The magnetization curve of a spin-(½, 1, ½, ½) Heisenberg strip with four sites, one square and four heptagons per cell

Each cell n ∈ ℤ has spins aₙ, bₙ, cₙ and dₙ of lengths ½, 1, ½ and ½ (ħ = 1), and

H = H₀ − h Sᶻ_total, with H₀ = Σₙ [aₙ·cₙ + aₙ·dₙ + dₙ·cₙ₊₁ + 2 (bₙ·aₙ₊₁ + cₙ·bₙ₊₁) − 1.5 dₙ·dₙ₊₁].

Bound M, the ground state's Sᶻ per cell, for h ≥ 0.

Bounds on energies, M and h are rounded outwards (lower ones down, upper ones up). Widths come from the printed bounds.

Let e(h) be the ground-state energy per cell. At h = 1.6, the translates of

K = a₂·c₂ + a₂·d₂ + d₁·c₂ + 2 b₂·a₃ + 2 c₁·b₂ − 1.5 d₁·d₂ − 1.6 aᶻ₃ − 1.6 bᶻ₂ − 1.75 cᶻ₁ + 0.15 cᶻ₂ − 0.8 dᶻ₁ − 0.8 dᶻ₂

add up to H. The lowest sectors of K begin at −4.487 for total Sᶻ = −1 (41 states), −5.900 for 0 (50), −6.006 for 1 (41) and −5.643 for 2 (22). So e(1.6) ≥ −6.006.

Below, L ≤ e comes in the same way from clusters of up to ten spins, with optimized weights. These are separate certificates, which are not printed, and L(1.6) = −5.5 improves on the bound from K. A matrix-product state with ⟨H₀⟩ ≤ ε and magnetization m (both rounded safely) gives e ≤ U = ε − hm, rounded up. Reversing all spins shows that M ≥ 0 for h > 0. A ground state at h is a trial state at h′, so (h′ − h)M ≤ U(h) − L(h′), and the best h′ on each side gives the last column. A cluster certificate proves M = 2.5 for h > 4.920.

h | ε | m | U | L | proved M
0 | −4.555 | 0.5 | −4.555 | −4.66 | within ±0.60
0.4 | −4.555 | 0.5 | −4.755 | −4.841 | 0.23 to 0.63
0.8 | −4.555 | 0.5 | −4.955 | −5.048 | 0.36 to 0.69
1.2 | −4.555 | 0.5 | −5.155 | −5.264 | 0.41 to 0.82
1.6 | −4.555 | 0.5 | −5.355 | −5.5 | 0.43 to 1.06
2 | −3.9093 | 0.8333 | −5.5759 | −5.804 | 0.45 to 1.29
2.4 | −3.1455 | 1.1666 | −5.9453 | −6.202 | 0.56 to 1.46
2.8 | −3.1455 | 1.1666 | −6.4119 | −6.632 | 0.75 to 1.60
3.2 | −2.1834 | 1.5 | −6.9834 | −7.123 | 0.98 to 1.68
3.6 | −2.1834 | 1.5 | −7.5834 | −7.688 | 1.18 to 1.78
4 | −2.1834 | 1.5 | −8.1834 | −8.327 | 1.32 to 1.92
4.4 | −0.7876 | 1.8334 | −8.8545 | −9.017 | 1.45 to 2.15
4.8 | 0.8191 | 2.1811 | −9.6501 | −9.714 | 1.65 to 2.44
5.2 | 2.375 | 2.5 | −10.625 | −10.625 | 2.5

The trial states stay at m ≈ 1/2 (1/5 of saturation) from h = 0 to 1.6, but with U − L up to 0.145 there, M is held only loosely. The trial state at h = 0 has, averaged over n, ⟨aᶻₙ⟩ = −0.119, ⟨bᶻₙ⟩ = 0.262, ⟨cᶻₙ⟩ = −0.119, ⟨dᶻₙ⟩ = 0.476, ⟨aₙ·cₙ⟩ = −0.056, ⟨aₙ·dₙ⟩ = −0.146, ⟨dₙ·cₙ₊₁⟩ = −0.146, ⟨bₙ·aₙ₊₁⟩ = −0.965, ⟨cₙ·bₙ₊₁⟩ = −0.965 and ⟨dₙ·dₙ₊₁⟩ = 0.232.

The trial states stay at m ≈ 7/6 (7/15 of saturation) from h = 2.4 to 2.8, but with U − L up to 0.2567 there, M is held only loosely. The trial state at h = 2.4 has, averaged over n, ⟨aᶻₙ⟩ = 0.053, ⟨bᶻₙ⟩ = 0.571, ⟨cᶻₙ⟩ = 0.053, ⟨dᶻₙ⟩ = 0.490, ⟨aₙ·cₙ⟩ = −0.273, ⟨aₙ·dₙ⟩ = −0.022, ⟨dₙ·cₙ₊₁⟩ = −0.023, ⟨bₙ·aₙ₊₁⟩ = −0.617, ⟨cₙ·bₙ₊₁⟩ = −0.617 and ⟨dₙ·dₙ₊₁⟩ = 0.240.

The trial states stay at m ≈ 3/2 (3/5 of saturation) from h = 3.2 to 4, but with U − L up to 0.1436 there, M is held only loosely. The trial state at h = 3.2 has, averaged over n, ⟨aᶻₙ⟩ = 0.193, ⟨bᶻₙ⟩ = 0.620, ⟨cᶻₙ⟩ = 0.193, ⟨dᶻₙ⟩ = 0.494, ⟨aₙ·cₙ⟩ = −0.093, ⟨aₙ·dₙ⟩ = 0.065, ⟨dₙ·cₙ₊₁⟩ = 0.065, ⟨bₙ·aₙ₊₁⟩ = −0.463, ⟨cₙ·bₙ₊₁⟩ = −0.463 and ⟨dₙ·dₙ₊₁⟩ = 0.245.

At h = 0.8, the rows 0 and 1.6 give (−4.66 + 4.955)/0.8 ≤ M ≤ (−4.955 + 5.5)/0.8. That interval depends on the cluster (a run of sites in the order a₁, b₁, c₁, d₁, a₂, …) as follows.

best of up to three clusters of each length, by the sum of both L | L(0) | L(1.6) | M(0.8) | width, as a part of saturation | time
b₁…d₂ | −5.098 | −6.112 | 0 to 1.45 | 58% | 0.1 s
b₁…a₃ | −5.098 | −5.648 | 0 to 0.87 | 35% | 0.3 s
a₁…a₃ | −5.096 | −5.561 | 0 to 0.76 | 30% | 0.6 s
first table (up to 10 spins) | −4.66 | −5.5 | 0.36 to 0.69 | 13% | 2 s

The rounded table can't prove an exactly flat plateau, but it limits how wide one can be. A state of magnetization M has ⟨H₀⟩ ≥ L + hM for every row of the first table. To be a ground state it must lie at or below every trial energy, which is possible only between the fields listed here for chosen values of M.

M | ⟨H₀⟩ ≥ | lowest h | highest h
1/2 | −4.641 | 0 | (−3.9093 + 4.641)/(0.8333 − 0.5) ≤ 2.20
7/6 | −3.36534 | (−3.36534 + 4.555)/(7/6 − 0.5) ≥ 1.78 | (−2.1834 + 3.36534)/(1.5 − 7/6) ≤ 3.55
3/2 | −2.288 | (−2.288 + 3.1455)/(1.5 − 1.1666) ≥ 2.57 | (−0.7876 + 2.288)/(1.8334 − 1.5) ≤ 4.51